Free energy of the spin-½ compass model on the square lattice with two types of bond at T = 2

The infinite square lattice has a site at each integer (x,y). Sites that differ by (1,0) share a bond of type 1, and those that differ by (0,1) share a bond of type 2. Each site has Pauli matrices X, Y, Z, and H is the sum of XᵢXⱼ over bonds of type 1 and YᵢYⱼ over bonds of type 2. Bound f = −T ln tr e^(−H/T) per site.

Bounds are rounded outwards (lower ones down, upper ones up). Gaps and their scale Δ come from the printed numbers, and Δ is rounded up.

Cover the lattice with copies of a tile of N sites. The product of their Gibbs states gives Nf ≤ −T ln tr e^(−H_tile/T) + ⟨cut bonds⟩ (Gibbs–Bogoliubov). For a lower bound, put bonds related by H's symmetries in one class, and divide each coupling in the tile by the share of its class that the tiles keep. H is then the mean of that tiling's symmetric images, and as f is concave in H, Nf is at least the scaled tile's free energy.

The tile 1 = (0,0), 2 = (0,1), repeated by (1,0) and (0,2), has these levels.
even number of ↓: on ↑↑, ↓↓, [0, −1; −1, 0] gives −1, 1
odd number of ↓: on ↑↓, ↓↑, [0, 1; 1, 0] gives −1, 1
The trace is 2e^(1/2) + 2e^(−1/2) ≈ 4.5105, and the cut bonds average zero, so f ≤ −1.5064. Scaling 1–2 by 4 makes the trace 2e^(2) + 2e^(−2) ≈ 15.0488, so f ≥ −2.7113.

The tile 1 = (0,−1), 2 = (0,0), 3 = (0,1), repeated by (1,0) and (0,3), has these levels.
even number of ↓: on ↑↑↑, ↑↓↓, ↓↑↓, ↓↓↑, [0, −1, 0, −1; −1, 0, 1, 0; 0, 1, 0, 1; −1, 0, 1, 0] gives −2, 0 (×2), 2
odd number of ↓: on ↑↑↓, ↑↓↑, ↓↑↑, ↓↓↓, [0, 1, 0, −1; 1, 0, 1, 0; 0, 1, 0, −1; −1, 0, −1, 0] gives −2, 0 (×2), 2
The trace is 2e^(1) + 4 + 2e^(−1) ≈ 10.172, so f ≤ −1.5464. Scaling 1–2, 2–3 by 3 makes the trace 2e^(3) + 4 + 2e^(−3) ≈ 44.27, so f ≥ −2.5269.

The tile 1 = (0,−1), 2 = (1,−1), 3 = (0,0), 4 = (1,0), repeated by (2,0) and (0,2), has these levels.
even number of ↓: −2√2 (×2), 0 (×4), 2√2 (×2)
odd number of ↓: −2 (×4), 2 (×4)
The trace is 2e^(1.41421) + 4e^(1) + 4 + 4e^(−1) + 2e^(−1.414) ≈ 25.057, so f ≤ −1.6105. Scaling 1–2, 1–3, 2–4, 3–4 by 2 makes the trace 2e^(2.8284) + 4e^(2) + 4 + 4e^(−2) + 2e^(−2.83) ≈ 68.05, so f ≥ −2.1102.

The tile 1 = (−1,−1), 2 = (0,−1), 3 = (−1,0), 4 = (0,0), 5 = (−1,1), 6 = (0,1), repeated by (2,0) and (0,3), has these levels.
even number of ↓: −4.806, −4.419, −1 − 2√2 (×2), −3 (×3), 1 − 2√2 (×2), −1 (×6), −0.612, 0.612, 1 (×6), −1 + 2√2 (×2), 3 (×3), 1 + 2√2 (×2), 4.419, 4.806
odd number of ↓: −4.806, −4.419, −1 − 2√2 (×2), −3 (×3), 1 − 2√2 (×2), −1 (×6), −0.612, 0.612, 1 (×6), −1 + 2√2 (×2), 3 (×3), 1 + 2√2 (×2), 4.419, 4.806
With them unrounded, the trace is 2e^(2.40) + 2e^(2.21) + 4e^(1.91) + 6e^(3/2) + 4e^(0.91) + … ≈ 139.5, so f ≤ −1.6460. Scaling 1–2, 1–3, 2–4, 3–4, 3–5, 4–6, 5–6 by 12/7 makes the trace 2e^(4.12) + 2e^(3.79) + 4e^(3.28) + 6e^(18/7) + 4e^(1.57) + … ≈ 455.0, so f ≥ −2.0401.

These are the bounds from the most compact tiles found, with times that leave out that search.
N | bonds kept | f ≥ | f ≤ | time
2 | 1 of 4 | −2.7113 | −1.5064 | 0.01 s
3 | 2 of 6 | −2.5269 | −1.5464 | <0.01 s
4 | 4 of 8 | −2.1102 | −1.6105 | <0.01 s
6 | 7 of 12 | −2.0401 | −1.6460 | 0.01 s
8 | 10 of 16 | −2.0099 | −1.6638 | 0.03 s
9 | 12 of 18 | −1.9769 | −1.6801 | 0.09 s

Now order the sites by y, then x. Give each a shield, a few earlier sites, and let h be its bonds to earlier sites. By strong subadditivity, f is at least the mean over sites of ⟨h⟩ − T[S(site and shield) − S(shield)]. Each term alone is at least −T ln λmax(R), where R is e^(−h/T) traced over the site.
(0,0) has the earlier neighbours (−1,0), (0,−1), and R = 2.521. Its shield then grows by (1,−1), (2,−1), (3,−1), (−2,0).
So −2 ln(2.521) gives f ≥ −1.85. The Markov entropy decomposition instead minimizes that mean over density matrices that agree wherever their images under H's symmetries overlap, with shields grown to k sites. Its gap to the best tiling's f ≤ −1.6801 is given relative to Δ = 0.450, the most that the best lower bound lets f lie below −T ln 2.
k | unknown averages | f ≥ | gap/Δ | time
2 | 5 | −1.8495 | 38% | 0.03 s
3 | 23 | −1.8357 | 35% | 0.03 s
4 | 107 | −1.8357 | 35% | 0.1 s
5 | 473 | −1.8357 | 35% | 2 s
6 | 1589 | −1.8357 | 35% | 94 s

These are some uncertified averages in the density matrices that attain those bounds.
average | k = 2 | k = 3 | k = 6
⟨XX⟩ on (0,0), (1,0) | −0.431 | −0.408 | −0.408

For comparison, the high-temperature series −T ln 2 − T⁻¹ + (5/6)T⁻³ is no bound. It is set beside the bounds on f here.
T | k = 4 ≥ | tiles ≤ | series
8 | −5.670 | −5.627 | −5.669
4 | −3.016 | −2.933 | −3.010
2 | −1.836 | −1.680 | −1.782
1 | −1.424 | −1.160 | −0.860
1/2 | −1.337 | −0.967 | 4.320